Temple and Lehmann bounds for an attractive power law in the p wave

In the continuum in three dimensions, H = −∇² + V(r) (ħ = 1, mass ½), with V(r) = −1/r^(3/2). Bound the lowest level E with ℓ = 1, using N-term polynomials in r times r² e^(−0.09r) or in r² times r² e^(−0.0009r²) as reduced radial functions. Errors are relative to the binding energy.

Bounds are rounded outwards (lower ones down, upper ones up), and Temple's parameter ρ is rounded down. Errors and the gap come from the printed numbers.

Temple's bound, E ≥ ⟨H⟩ − σ²/(ρ − ⟨H⟩) with σ² = ⟨H²⟩ − ⟨H⟩², follows from (H − E)(H − ρ) ≥ 0. It needs a ρ above ⟨H⟩ and no higher than the rest of this sector's spectrum. Interval arithmetic shows V + 2/r² ≥ −0.000698 − 0.0001294299/sinh²(0.029r) − 0.0105082109 sech²(0.029r). That Pöschl–Teller potential, a constant plus α²s(s − 1)/sinh²(αr) − α²b(b + 1) sech²(αr) with α = 0.029, s = 0.81 and b = 3.07, adds −α²(b − s − 2n)² to that constant for n nodes. It therefore has its second level at −0.000698 − (0.029·0.26)² ≈ −0.000755, so take ρ = −0.0008. For reference, node counting gives −0.00265371 < E < −0.00265370. The tables give the N-term Ritz upper bound, that state's variance and Temple bound, and Lehmann's lower bound. Brackets give errors from the middle of the node count's interval.

For u = r² e^(−0.09r), Hu/u = −1/r^(3/2) + 0.36/r − 0.0081. ⟨1/r^(3/2)⟩ = 27√2 √π/6400 ≈ 0.01057484 and ⟨1/r⟩ = 9/200 = 0.045, so ⟨H⟩ ≈ −0.00247484. The square is 1/r³ − 0.72/r^(5/2) + 0.1296/r² + 0.0162/r^(3/2) − 0.005832/r + 0.00006561, so ⟨H²⟩ ≈ 0.000243000000 − 0.000548199604 + 0.000349920000 + 0.000171312376 − 0.000262440000 + 0.000065610000 ≈ 0.00001920277 and σ² ≈ 0.0000130779. Temple subtracts 0.0000130779/0.00167484 ≈ 0.007808.
With u normalized and ru added, the matrices of 1, H and H² are S ≈ [[1, 27.7778], [27.7778, 925.926]], H ≈ [[−0.00247484, −0.0706219], [−0.0706219, −1.64055]] and G ≈ [[0.0000192028, 0.000409773], [0.000409773, 0.013754]]. From the unrounded entries, Ritz's equation is λ² + 0.0000559018λ − 6.00929×10⁻⁶ ≈ 0. Lehmann's bound, the best Temple bound in the span, is the root below ρ of det(G − ρH − λ(H − ρS)), here λ² − 0.00255893λ − 0.000107093 ≈ 0.
N | Ritz | its σ² | its Temple bound | Lehmann
1 | −0.002474 (6.8%) | 0.00001308 | −0.01029 (288%) | −0.01029 (288%)
2 | −0.0024794 (6.6%) | 0.00001246 | −0.00990 (273%) | −0.00915 (245%)
3 | −0.002613 (1.5%) | 9.40×10⁻⁶ | −0.00780 (194%) | −0.00512 (93%)
4 | −0.002623 (1.2%) | 8.76×10⁻⁶ | −0.00743 (180%) | −0.00512 (93%)
6 | −0.002643 (0.40%) | 6.47×10⁻⁶ | −0.00616 (132%) | −0.00423 (59%)
8 | −0.0026490 (0.18%) | 4.91×10⁻⁶ | −0.00531 (100%) | −0.00386 (45%)
At N = 8 (50 ms), the Ritz state's innermost 1% of probability carries 97% of σ², and its outermost 1% carries under 1%. The node count's ρ = −0.00044 would take Lehmann's bound to −0.00298 (12%).

For u = r² e^(−0.0009r²), Hu/u = −1/r^(3/2) + 0.009 − 0.00000324r². ⟨1/r^(3/2)⟩ ≈ 0.00604176 and ⟨r²⟩ = 12500/9 ≈ 1388.89, so ⟨H⟩ ≈ −0.00154176. The square is 1/r³ − 0.018/r^(3/2) + 0.000081 + 0.00000648√r − 0.00000005832r² + 0.0000000000104976r⁴, so ⟨H²⟩ ≈ 0.00005745 − 0.00010875 + 0.00008100 + 0.00003806 − 0.00008100 + 0.00002835 ≈ 0.00001511 and σ² ≈ 0.00001273. Temple subtracts 0.00001273/0.0007418 ≈ 0.01716.
Adding r²u gives S ≈ [[1, 1388.89], [1388.89, 2700620]], H ≈ [[−0.00154176, −2.12393], [−2.12393, −987.949]] and G ≈ [[0.0000151091, 0.0103368], [0.0103368, 24.8929]]. From the unrounded entries, Ritz's equation is λ² − 0.000969618λ − 3.87232×10⁻⁶ ≈ 0. Lehmann's is λ² + 0.00838201λ − 0.000137075 ≈ 0.
N | Ritz | its σ² | its Temple bound | Lehmann
1 | −0.00154 (42%) | 0.0000127 | −0.0188 (608%) | −0.0188 (608%)
2 | −0.001541 (42%) | 0.00001285 | −0.0189 (612%) | −0.0167 (529%)
3 | −0.00199 (25%) | 0.0000135 | −0.0134 (405%) | −0.00918 (246%)
4 | −0.00201 (24%) | 0.0000151 | −0.0145 (446%) | −0.00869 (227%)
6 | −0.00219 (17%) | 0.0000177 | −0.0150 (465%) | −0.00707 (166%)
8 | −0.002287 (14%) | 0.00001977 | −0.0156 (488%) | −0.00638 (140%)
At N = 8 (70 ms), the Ritz state's innermost 1% of probability carries 78% of σ², and its outermost 1% carries 1%.

With ρ = −0.0008, the tables give at best −0.00386 ≤ E ≤ −0.0026490, a gap of 46%.